The mixture A₂₀B₃ in a one-dimensional trap, with Gaussian forces

20 bosons A of mass 4 and three bosons B of mass 1 move in ℝ, each with p²/2m + ½mx² (ħ = ω = 1). A pair at distance r has V = −0.2 exp(−r²) for AA, V = −0.3 exp(−r²) for AB and V = 0.1 exp(−r²) for BB. E is the ground-state energy.

Bounds, including those on the pairs' levels, are rounded outwards (lower ones down, upper ones up). The gap and percentages come from the printed numbers.

The total mass is 80 + 3 = 83. Post's identity makes H − 1/2 a sum of pair terms ½wp² + ½kr² + V, with k = mm′/83 and w = (m + m′)²/(83mm′). Bazley's projection certifies their levels.
pair | number | k | w | √(wk) | first order | level ≥
AA | 190 | 16/83 | 4/83 | 0.09639 | 0.0482 − 0.1633 | −0.1211
AB | 60 | 4/83 | 25/332 | 0.06024 | 0.0301 − 0.2000 | −0.2023
BB | 3 | 1/83 | 4/83 | 0.024096 | 0.0120 + 0.0577 | 0.0468
So E ≥ 0.5 − 190 × 0.1211 − 60 × 0.2023 + 3 × 0.0468 = −34.5066.

The internal kinetic energy of A₂₀ and B₃ can be reshared, since any normalized mix of pᵢ − P/N, pⱼ − P′/N′ and two species' relative momentum is conjugate to r, with P and P′ their total momenta. A share s from N bosons of total mass M gives like pairs w = 4s/M, and n unlike pairs √w = Σ√(s(N − 1)²/Mn) + √((M + M′)²/83MM′n). A gives 0.894 (was 80/83) to AA and 0.106 (was 3/83) to AB; B gives 0.983 (was 80/83) to AB and 0.017 (was 3/83) to BB (0.42 s to optimize).
pair | w, rounded down | √(wk) | first order | level ≥
AA | 0.894 × 1/20 ≥ 0.044700 | 0.09283 | 0.0464 − 0.1643 | −0.1239
AB | [√(0.106 × 361/4800) + √(0.983 × 1/45) + √(83/14400)]² ≥ 0.097972 | 0.06871 | 0.0344 − 0.1926 | −0.1905
BB | 0.017 × 4/3 ≥ 0.022666 | 0.01653 | 0.0083 + 0.0649 | 0.0407
Now E ≥ 0.5 − 190 × 0.1239 − 60 × 0.1905 + 3 × 0.0407 = −34.3489.

From above take exp(−½Σar²), with a = 0.3 for AA, 0.13 for AB and 0.0027 for BB. A pair has ⟨r²⟩ = (1/2)R and ⟨exp(−r²)⟩ = (1 + R)^(−1/2), where R is its resistance in a network of conductances a. Modes within A have stiffness 20 × 0.3 + 3 × 0.13 = 6.39 and within B have stiffness 20 × 0.13 + 3 × 0.0027 = 2.6081. Energies are rounded up.
pair | R | (1/4)a(1/m + 1/m′) | (1/4)kR | ⟨V⟩ | all such pairs
AA | 2/6.39 ≈ 0.31299 | 0.037500 | 0.015084 | −0.174541 | −23.171830
AB | (19/20)/6.39 + (2/3)/2.6081 + 1/7.800 ≈ 0.53249 | 0.040625 | 0.006416 | −0.242338 | −11.717820
BB | 2/2.6081 ≈ 0.76684 | 0.001350 | 0.002310 | 0.075232 | 0.236676
With the centre of mass, E ≤ −34.1529.

So −34.3489 ≤ E ≤ −34.1529. The gap 0.1960 is 0.41% of the trial state's Σ|⟨V⟩| = 47.9, and resharing closed 45% of Post's. Gaussians of the unrounded widths overshoot the reshared levels by totals of 0.0280 for AA, 0.0345 for AB and 0.1327 for BB, leaving 0.0008 for the trial state's extra kinetic energy and rounding. Attraction wins, as E is below the free 11.5. Without the trap this state has internal energy −37.910 or less, so some of the atoms bind by themselves.

Changing only AB gives:
V for AB | A's share to AB | Post | reshared | upper
0.3 exp(−r²) | 0.039 | −13.663 | −13.680 | −10.953
−0.15 exp(−r²) | 0.057 | −27.193 | −27.168 | −27.017
−0.6 exp(−r²) | 0.198 | −49.987 | −49.339 | −49.106